An infinite buckled honeycomb sheet of GeSe, with a cell of 7.1 bohr and model ions

The sheet has two axes of 7.1 bohr at 120°, and each cell holds Ge at (1/3, 2/3, 0.65) and Se at (2/3, 1/3, −0.65), given as two fractions of those axes and a height z in bohr. The atoms are clamped model ions, with Z = 4, r_c = 0.95 for Ge, and Z = 6, r_c = 0.85 for Se. They repel as point charges, and attract an electron by −Z[erf(2r/r_c + 2) + erf(2r/r_c − 2)]/2r. Electrons, N = 10 per cell, move in all of three-dimensional space with kinetic energy p²/2 and repulsion 1/r (atomic units). Bound the ground-state energy per cell, e, in the limit of large periodic supercells. Then do the same for a second geometry (checkerboard sheet), with N = 10. That sheet has two perpendicular axes of 6.3 bohr, and each cell holds Ge at (0, 0, 0) and Se at (1/2, 1/2, 0), given as two fractions of those axes and a height z in bohr.

Bounds are rounded outwards (lower ones down, upper ones up). Gaps, percentages and bounds on energy differences come from the printed numbers.

From below. Replace the repulsion by erf(r/s)/r with s = 1.5, which is smaller and has a positive Fourier transform. Its energy then lies above its tangent at any reference charge (Onsager). Neutralize each ion by Gaussian clouds ∝ exp(−r²/w²), with the charges Ge 4 (w = 2.1); Se 6 (w = 1.7). The electrons become independent, and a cloud of charge q adds q erf(r/√(w² + s²))/r to its ion's potential, which makes it short-ranged:

r | 0.4 | 0.9 | 2 | 3 | 4
Ge | 1.2 | −0.28 | −0.54 | −0.13 | −0.028
Se | 1.9 | −0.94 | −0.64 | −0.12 | −0.019

The constants per cell are −N/(s√π) = −3.761 for the electrons' self-energy, −9.881 for the clouds', and 0.846 from the leftover repulsions Σqq′ erfc(d/√(w² + w′² + s²))/d between sites at distance d. They come from these pairs, at unrounded d:

pair | d | number per cell | energy
Ge–Se | 4.300 | 3 | 0.822
Ge–Ge | 7.100 | 3 | 0.017
Se–Se | 7.100 | 3 | 0.006
Ge–Se | 8.301 | 3 | 0.001
others | – | – | 8×10⁻⁶

Neumann walls can only lower the levels, so cut space at a centred slab of thickness 12. Outside it the potential exceeds −0.0026, so nothing there lies below the Fermi level, −0.0396. Each screened ion's potential is negative from the walls on, so adding its mirror images lowers the potential inside and makes it periodic. Those bands are certified with 1600 cosine and plane waves, where a Schur complement for the others costs 0.0040, and on 81 k-points, where concavity in k costs 0.021. With both allowances they sum to at least −2.967, and the occupied ones, with all but the farthest waves' part of that complement, are:

band | near k = 0 | sampled range | electrons | energy
1 | −0.656 | −0.656 to −0.608 | 2 | −1.252
2 | −0.255 | −0.405 to −0.255 | 2 | −0.730
3 | −0.194 | −0.287 to −0.194 | 2 | −0.481
4 | −0.194 | −0.208 to −0.154 | 2 | −0.365
5 | −0.122 | −0.122 to −0.040 | 2 | −0.116
The energies total −2.944. Concavity, the farthest waves and rounding take off another 0.023.

From above. Take Bloch orbitals that vanish on the walls (1491 waves, periodic parts frozen around each of 25 k-points). Confining the electric field to the slab can only raise its energy (Thomson), which bounds the electrostatics by an Ewald sum over mirror images, whose cores only repel. The freezing damps exchange at separation r by no more than a factor 1 − (r/16)², and what lies beyond is negative and dropped.

trial state | kinetic | ions and Hartree ≤ | exchange ≤ | e ≤ | time
unpolarized | 4.669 | −14.693 | −2.834 | −12.85 | 9 s

The lower bound depends on the clouds as follows, each with its own s. The sums list the three constants in the order above, and gaps are relative to the trial state's exchange energy.

clouds | s | constants + bands | e ≥ | gap to −12.85, over 2.834 | time
points (w = 0) | 2.3 | −2.453 − 12.756 + 0.137 − 2.521 | −17.60 | 168% | 8 s
Ge 4 (w = 2.1); Se 6 (w = 1.7) | 1.5 | −3.761 − 9.881 + 0.846 − 2.967 | −15.77 | 103% | 7 s

At fixed clouds, s trades two losses, measured here in the best trial state: the dropped repulsion erfc(r/s)/r, mirror images included, and the energy of the density's fluctuations about its mean.

s | dropped repulsion | fluctuations | constants + bands | e ≥
0.68 | 0.232 | 5.66 | −8.297 − 11.092 + 0.494 − 0.741 | −19.64
1 | 0.511 | 3.19 | −5.642 − 10.681 + 0.594 − 1.239 | −16.97
1.5 | 1.17 | 1.62 | −3.761 − 9.881 + 0.846 − 2.967 | −15.77
1.9 | 1.88 | 1.06 | −2.969 − 9.189 + 1.147 − 5.018 | −16.03
2.2 | 2.49 | 0.801 | −2.564 − 8.675 + 1.437 − 6.738 | −16.54

The walls can also be moved in. The spreads are the electrons' uncertified rms z.

slab | potential outside ≥ | e ≥ (Neumann) | spread | e ≤ (Dirichlet) | spread
8 | −0.085 | −15.89 | some at the floor | −12.70 | 1.38
10 | −0.017 | −15.78 | 1.54 | −12.83 | 1.48
12 | −0.0026 | −15.77 | 1.52 | −12.85 | 1.52

So −15.77 ≤ e ≤ −12.85, a gap of 0.292 per electron. Per cell it is 103% of the trial exchange energy and 23% of the upper bound's size. Narrowing the slab to 8 costs 0.12 below and 0.15 above, and there the proved floor outside, which is not sharp, limits the Fermi level. At s = 1.5 the two losses make up 40.1% and 55.5% of the gap, and the band sum's allowances 0.9%, which leaves 3.5% for the rest.

The second sheet. With s = 1.5 and the clouds Ge 4 (w = 2.1); Se 6 (w = 1.7), the pair terms include 0.894 from 4 Ge–Se at 4.455, 0.038 from 2 Ge–Ge at 6.300 and 0.019 from 2 Se–Se at 6.300. In a slab of 11, the floor outside is −0.0026 and the bands fill to −0.0261:

band | parity | near k = 0 | sampled range | electrons | energy
1 | even in z | −0.681 | −0.681 to −0.589 | 2 | −1.274
2 | even in z | −0.252 | −0.453 to −0.252 | 2 | −0.768
3 | even in z | −0.218 | −0.348 to −0.162 | 2 | −0.493
4 | even in z | −0.149 | −0.316 to −0.022 | 1.8 | −0.210
5 | odd in z | −0.220 | −0.220 to −0.113 | 2 | −0.335
6 | odd in z | 0.085 | −0.038 to 0.085 | 0.2 | −0.006
The energies total −3.086. Concavity, the farthest waves and rounding take off another 0.032.

trial state | kinetic | ions and Hartree ≤ | exchange ≤ | e ≤ | time
unpolarized | 4.646 | −14.656 | −2.810 | −12.82 | 7 s

clouds | s | constants + bands | e ≥ | gap to −12.82, over 2.810 | time
points (w = 0) | 2.3 | −2.453 − 12.756 + 0.135 − 2.631 | −17.71 | 174% | 2 s
Ge 4 (w = 2.1); Se 6 (w = 1.7) | 1.5 | −3.761 − 9.881 + 0.952 − 3.118 | −15.81 | 106% | 2 s

s | dropped repulsion | fluctuations | constants + bands | e ≥
0.68 | 0.231 | 5.68 | −8.297 − 11.092 + 0.534 − 0.773 | −19.63
1 | 0.513 | 3.21 | −5.642 − 10.681 + 0.650 − 1.294 | −16.97
1.5 | 1.20 | 1.64 | −3.761 − 9.881 + 0.952 − 3.118 | −15.81
1.9 | 1.95 | 1.07 | −2.969 − 9.189 + 1.319 − 5.302 | −16.15
2.2 | 2.63 | 0.820 | −2.564 − 8.675 + 1.678 − 7.144 | −16.71

slab | potential outside ≥ | e ≥ (Neumann) | spread | e ≤ (Dirichlet) | spread
7 | −0.12 | −15.99 | some at the floor | −12.61 | 1.21
9 | −0.019 | −15.83 | 1.33 | −12.78 | 1.33
11 | −0.0026 | −15.81 | 1.32 | −12.82 | 1.38

So −15.81 ≤ e ≤ −12.82, a gap of 0.299 per electron. Per formula unit, the second energy minus the first lies between −2.96 and 2.95, though the upper bounds alone differ by 0.03.